Two strictly correlated electrons in a dot of 14 squares

In the continuous plane, the density ρ is constant on unit squares, listed with their lowest corners: A (0,0) 0.05, B (1,0) 0.15, C (2,0) 0.35, D (3,0) 0.15, E (0,1) 0.05, F (1,1) 0.1, G (2,1) 0.15, H (3,1) 0.1, J (0,2) 0.05, K (1,2) 0.1, L (2,2) 0.15, M (3,2) 0.1, P (2,3) 0.4, Q (2,4) 0.1. Pairs at distance d repel with w = 1/d. V is the least mean repulsion of any plan, a joint distribution of the 2 positions with density ρ.

Bounds on V are rounded outwards (lower ones down, upper ones up). Gaps come from the printed numbers.

With ∫rρ = (4.7, 3.8) and ∫r²ρ ≈ 23.13, the mean d² of a pair is at most about 2(23.13 − 36.53/2) = 9.73, which would need a fixed centre of mass. As w is falling and convex in d², V ≥ 0.320.

A plan on cell centres becomes a continuous one, with the same distances, when all particles slide together across their cells. This one gives V ≤ 0.368:
probability | cells | d² | repulsion, rounded
0.05 | AL | 8 | 0.354
0.1 | BL | 5 | 0.447
0.05 | BM | 8 | 0.354
0.35 | CP | 9 | 0.333
0.05 | DF | 5 | 0.447
0.1 | DK | 8 | 0.354
0.05 | EH | 9 | 0.333
0.05 | FM | 5 | 0.447
0.05 | GP | 4 | 0.500
0.1 | GQ | 9 | 0.333
0.05 | HJ | 10 | 0.316

For a lower bound, take any plan and round each coordinate up or down at random, independently and without bias, to a mesh of spacing h. That adds a variance of h²/6 on average, so if w″ ≤ κ the repulsion rises by at most κh²/6 for each pair and axis, or κh²/3 in all. Lowering 1/d to (3c² − d²)/(2c³) for d < c makes κ = 2/c³. Whatever the plan, each cell's weight goes equally to its corners, giving node occupations m. So for any potential u on the nodes, the rounded plan costs at least the mesh bound, Σmu + min(repulsion − Σu), minimized over all their configurations. For h = 1 and c = 3, with an optimal u rounded:
y = 0, x = 0, 1, 2, 3, 4: m = 0.0125, 0.05, 0.125, 0.125, 0.0375; u = 0.033, 0.095, 0.134, 0.117, 0.078
y = 1, x = 0, 1, 2, 3, 4: m = 0.025, 0.0875, 0.1875, 0.1875, 0.0625; u = 0.072, 0.163, 0.218, 0.2, 0.117
y = 2, x = 0, 1, 2, 3, 4: m = 0.025, 0.075, 0.125, 0.125, 0.05; u = 0.089, 0.174, 0.238, 0.219, 0.128
y = 3, x = 0, 1, 2, 3, 4: m = 0.0125, 0.0375, 0.1625, 0.1625, 0.025; u = 0.052, 0.126, 0.174, 0.157, 0.089
y = 4, x = 2, 3: m = 0.125, 0.125; u = 0.091, 0.074
y = 5, x = 2, 3: m = 0.025, 0.025; u = 0.007, 0
Rounded down, Σmu is 0.3022 and the minimum is 0.024, with particles at (2, 2) and (2, 2).

Finer meshes, with upper bounds from sliding plans across cells of side h (the best of which stands for V in gap/V), give
h | nodes | c | mesh bound | κh²/3, rounded up | V ≥ | V ≤ | gap/V | time
1 | 24 | 3 | 0.326 | 0.025 | 0.301 | 0.368 | 19% | 0.02 s
1/2 | 75 | 2.7 | 0.3410 | 0.0085 | 0.3325 | 0.3527 | 5.8% | 0.03 s
1/3 | 154 | 2.7 | 0.3425 | 0.0038 | 0.3387 | 0.3499 | 3.2% | 0.06 s
1/4 | 261 | 2.7 | 0.3430 | 0.0022 | 0.3408 | 0.3490 | 2.4% | 0.1 s
1/6 | 559 | 2.6 | 0.3449 | 0.0011 | 0.3438 | 0.3483 | 1.3% | 0.6 s
1/8 | 969 | 2.6 | 0.3450 | 0.0006 | 0.3444 | 0.3480 | 1.0% | 2 s

Averages over the finest plan (uncertified):
one electron in | its partner's position | distance
A, around (0.5, 0.5) | (2.8, 2.1) | 2.8
B, around (1.5, 0.5) | (3.0, 2.9) | 2.9
C, around (2.5, 0.5) | (2.4, 3.4) | 3.0
D, around (3.5, 0.5) | (1.7, 2.5) | 2.7
E, around (0.5, 1.5) | (3.3, 1.8) | 2.8
F, around (1.5, 1.5) | (3.6, 2.4) | 2.7
G, around (2.5, 1.5) | (1.9, 3.5) | 3.0
H, around (3.5, 1.5) | (0.8, 2.0) | 2.8
J, around (0.5, 2.5) | (3.1, 1.4) | 2.9
K, around (1.5, 2.5) | (3.5, 0.7) | 2.8
L, around (2.5, 2.5) | (2.0, 0.2) | 2.7
M, around (3.5, 2.5) | (1.2, 1.0) | 2.8
P, around (2.5, 3.5) | (2.4, 0.6) | 3.0
Q, around (2.5, 4.5) | (2.4, 1.4) | 3.1